A ground-state bootstrap for the ANNNI chain

Each site n ∈ ℤ has a spin ½, with Pauli matrices Xₙ, Yₙ, Zₙ, and

H = Σₙ [−XₙXₙ₊₁ + 0.75 XₙXₙ₊₂ − Zₙ].

Without a trial state, bound ⟨XₙXₙ₊₁⟩ and the energy per site, e, in every translation-invariant ground state.

Bounds are rounded outwards (lower ones down, upper ones up). Widths and percentages come from the printed bounds.

A ground state is stationary and no local operator A can lower its energy, so ⟨[H, A]⟩ = 0 and ⟨A†[H, A]⟩ ≥ 0. Here

[H, Xₙ] = 2i(−Yₙ),
[H, Yₙ] = 2i(Xₙ − Xₙ₋₁Zₙ − ZₙXₙ₊₁ + 0.75Xₙ₋₂Zₙ + 0.75ZₙXₙ₊₂),
[H, Zₙ] = 2i(Xₙ₋₁Yₙ + YₙXₙ₊₁ − 0.75Xₙ₋₂Yₙ − 0.75YₙXₙ₊₂).

A semidefinite program over locally translation-invariant density matrices on four spins gives only ⟨XₙXₙ₊₁⟩ ≥ −1. Each line adds one equation, or the real part of one inequality, rescaled and with its strings translated to the origin. It was picked for its gain and brevity, from up to 12 violated ones tried at that step. Its value at the previous optimum and the program's new bound follow.
- A = 2Z₁ − iY₁X₂: ⟨4Z₁ + 26X₁X₂ − 23X₁X₃ + 6X₁X₄⟩ ≥ 8 (was −55.00), and now ⟨XₙXₙ₊₁⟩ ≥ −0.302.
- A = X₁X₂ + Y₁Y₂ − Z₁Z₂: ⟨X₁X₂ − 2X₁X₃ − 3X₁X₄⟩ ≥ 0 (was −2.06), and now ⟨XₙXₙ₊₁⟩ ≥ −0.253.
- A = X₁ + iY₁: ⟨4Z₁ + 4X₁X₂ − 3X₁X₃⟩ ≥ 4 (was 2.30), and now ⟨XₙXₙ₊₁⟩ ≥ −0.147.
- A = Y₁X₂: ⟨4Z₁ − 4X₁X₂ + 4Y₁Y₂ + 4X₁Z₂X₃ − 3Z₁X₂X₃ − 3X₁Z₃X₄⟩ = 0 (was 3.08), and now ⟨XₙXₙ₊₁⟩ ≥ −0.107.

Starting afresh from ⟨XₙXₙ₊₁⟩ ≤ 1:
- A = X₁X₂ + 2Y₁Y₂ − 2Z₁Z₂: ⟨Z₁ + 2X₁X₂ − 4X₁X₃ − 6X₁X₄⟩ ≥ 0 (was −8.00), and now ⟨XₙXₙ₊₁⟩ ≤ 0.681.
- A = 2X₁ + 2iY₁ + iZ₁Y₂: ⟨14Z₁ + 16X₁X₂ − 4Y₁Y₂ − 18X₁X₃ − 3X₁X₂Z₃ + 4X₁Z₂X₃ − 3X₁Z₂X₄⟩ ≥ 16 (was 9.16), and now ⟨XₙXₙ₊₁⟩ ≤ 0.516.
- A = Y₁X₂: ⟨4Z₁ − 4X₁X₂ + 4Y₁Y₂ + 4X₁Z₂X₃ − 3Z₁X₂X₃ − 3X₁Z₃X₄⟩ = 0 (was −2.69), and now ⟨XₙXₙ₊₁⟩ ≤ 0.422.
- A = 2X₂ + 2iY₂ − X₁Z₂: ⟨22Z₁ + 30X₁X₂ + 4Y₁Y₂ − 23X₁X₃ + 6X₁X₄ − 3X₁X₂Z₃ + 4X₁Z₂X₃ − 3X₁Z₂X₄⟩ ≥ 24 (was 23.20), and now ⟨XₙXₙ₊₁⟩ ≤ 0.417.

Starting afresh from e ≤ 1.907:
- A = Z₁ − iY₁X₂: ⟨4Z₁ + 11X₁X₂ − 10X₁X₃ + 3X₁X₄⟩ ≥ 4 (was −22.89), and now e ≤ 0.239.
- A = 2X₁ + iY₁: ⟨10Z₁ + 4X₁X₂ − 3X₁X₃⟩ ≥ 8 (was −5.03), and now e ≤ −0.736.
- A = X₁X₂ + iX₁Y₂ − Z₁Z₂: ⟨12Z₁ + 20X₁X₂ − 4Y₁Y₂ − 8Z₁Z₂ − 18X₁X₃ + 4X₁Z₂X₃ − 3Z₁X₂X₃ − 3X₁Z₃X₄⟩ ≥ 8 (was 0.42), and now e ≤ −0.845.

The state may be averaged over complex conjugation and over the Pauli strings that commute with H, which settles many equations. With the remaining ones that fit the window (for single strings A within it), and the inequalities of all A on k adjacent spins, the bounds are as follows. Widths are those of e, relative to the estimate |e| ≈ 1.24482 from the trial state below.

spins | k | equations | ⟨XₙXₙ₊₁⟩ | e | width / |e| | time
3 | 1 | 0 | −0.169 to 0.523 | −1.361 to −0.999 | 29% | 0.08 s
4 | 2 | 2 | −0.027 to 0.404 | −1.294 to −1.105 | 15% | 0.1 s
5 | 3 | 14 | 0.089 to 0.316 | −1.288 to −1.162 | 10% | 0.6 s
6 | 3 | 68 | 0.100 to 0.297 | −1.2589 to −1.163 | 7.7% | 8 s

A matrix-product state of bond dimension 32 has ⟨XₙXₙ₊₁⟩ = 0.2039 and proves e ≤ −1.24482. On six spins:

conditions | ⟨XₙXₙ₊₁⟩
equations only | −0.921 to 0.611
equations, k = 1 | 0.046 to 0.389
equations, k = 2 | 0.072 to 0.326
equations, k = 3 | 0.100 to 0.297
e ≤ −1.24482 only | 0.107 to 0.298
equations, k = 3, e ≤ −1.24482 | 0.148 to 0.264

On six spins positivity alone gives e ≥ −1.2601, and commutators raise that to −1.2589, closing about 8% of its gap to −1.24482. Without a trial state, the best bounds are 0.100 ≤ ⟨XₙXₙ₊₁⟩ ≤ 0.297 and −1.2589 ≤ e ≤ −1.163. They come from the first table's row for six spins. The programs' certificates are not printed.